A particle in a nonomino with one partition

· A · ·
B C D E
F G H I

A to I are unit squares. A wall of zero thickness stands between H and I. Bound the lowest eigenvalue λ of the continuum −∇² in the lettered region, with ψ = 0 on its walls. How is the kinetic energy shared between the directions?

Bounds, including the ranges in percent, are rounded outwards (lower ones down, upper ones up). Gaps and those ranges come from the printed bounds.

Enlarging the region lowers λ, so the enclosing 4×3 box gives λ ≥ π²(1/16 + 1/9) ≥ 1.713. Rounding it into a disc of the same area 9 also lowers it (Faber–Krahn), so λ ≥ 2.4048²π/9 ≥ 2.018. Along a wall-to-wall chord of length ℓ, the kinetic energy is at least π²/ℓ² per unit probability. Summed over the axis-parallel chords through a point, 1/ℓ² is 1/16 + 1/9 = 25/144 in C; 1/9 + 1/9 = 2/9 in G; 1/16 + 1/4 = 5/16 in B, D and E; 1/9 + 1/4 = 13/36 in F and H; 1/9 + 1 = 10/9 in A; 1/4 + 1 = 5/4 in I. So λ ≥ 25π²/144 ≥ 1.713.

The inscribed 3×2 rectangle BCDFGH gives λ ≤ 13π²/36 ≤ 3.565. A better trial state mixes the normalized ground states of three rectangles, each extended by zero: u₁ on BCDFGH (3×2, level 3.565), u₂ on BCDE (4×1, level 10.49) and u₃ on ACG (1×3, level 10.97). Where they overlap, (∫uᵢuⱼ, ∫∇uᵢ·∇uⱼ) is (0.534, 1.65) for u₁u₂; (0.580, 1.28) for u₁u₃; (0.415, 0.712) for u₂u₃. These are rounded to the safe side, and ψ = 20u₁ + u₂ + 2u₃ has ∫ψ² ≥ 474.42 and ∫|∇ψ|² ≤ 1651.618, so λ ≤ 3.482.

Hersch's method gives each shared edge its own number p, and adds p∫ψ² over that edge to the energy on one side and −p∫ψ² on the other, which changes nothing in total. Each square then separates into intervals with these Robin coefficients at their ends (∞ at walls), and λ is at least the lowest square's level. The table gives each interval's two coefficients and its ground state, with rounded constants and coordinates measured within the square, and adds up the exact levels, each rounded down.

square | x ends: ground state | y ends: ground state | level ≥
A | (∞, ∞): sin(πx) | (−2.63, ∞): sinh(2.60(1−y)) | 9.86 − 6.77 = 3.09
B | (∞, −0.95): sin(0.385x) | (0.23, ∞): sin(1.70(1−y)) | 0.14 + 2.90 = 3.04
C | (0.95, 0.76): cos(1.22x − 0.66) | (0.16, 2.63): sin(1.25(1−y) + 0.44) | 1.48 + 1.57 = 3.05
D | (−0.76, 1.77): sinh(0.502(1−x) + 0.29) | (0.46, ∞): sin(1.82(1−y)) | −0.26 + 3.30 = 3.04
E | (−1.77, ∞): sinh(1.64(1−x)) | (2.63, ∞): sin(2.40(1−y)) | −2.70 + 5.76 = 3.06
F | (∞, −0.61): sin(1.04x) | (∞, −0.23): sin(1.41y) | 1.08 + 1.98 = 3.06
G | (0.61, 0.4): cos(0.960x − 0.57) | (∞, −0.16): sin(1.46y) | 0.92 + 2.13 = 3.05
H | (−0.4, ∞): sin(1.26(1−x)) | (∞, −0.46): sin(1.21y) | 1.59 + 1.45 = 3.04
I | (∞, ∞): sin(πx) | (∞, −2.63): sinh(2.60y) | 9.86 − 6.77 = 3.09

Hence λ ≥ 3.04, set by B, D and H. Subdividing tightens this. Each row below uses the optimal p on its grid for the lower bound, and Rayleigh–Ritz with piecewise biquadratic functions for the upper one. Graded parts grow as 1:3:5:… from both ends.

parts per side | numbers p | functions | lower | upper | gap/upper | time
1 | 10 | 21 | 3.05 | 3.27 | 6.7% | 8 ms
2 equal | 56 | 113 | 3.09 | 3.24 | 4.6% | 20 ms
4 equal | 256 | 513 | 3.149 | 3.218 | 2.1% | 40 ms
8 equal | 1088 | 2177 | 3.180 | 3.213 | 1.0% | 0.1 s
8 graded | 1088 | 2177 | 3.194 | 3.209 | 0.47% | 0.1 s
16 graded | 4480 | 8961 | 3.2038 | 3.2081 | 0.13% | 0.7 s

The certificate's 3.04 closes 86% of the gap between Faber–Krahn's 2.018 and the upper bound 3.2081.

Let T be the ground state's kinetic energy along the x axis. Multiplying that term by t is the same as dividing lengths along the axis by √t, and the new level is at most 3.2081 + (t − 1)T.

t | lower | upper | hence
0.25 | 2.1290 | 2.1350 | T ≤ 1.44
0.64 | 2.7669 | 2.7735 | T ≤ 1.23
0.81 | 2.9800 | 2.9869 | T ≤ 1.21
1.21 | 3.4324 | 3.4400 | T ≥ 1.06
1.44 | 3.6754 | 3.6835 | T ≥ 1.06
4 | 6.096 | 6.112 | T ≥ 0.962

With 3.2038 ≤ λ ≤ 3.2081, T is 33% to 38% of λ along x (the best trial state has 35.3%).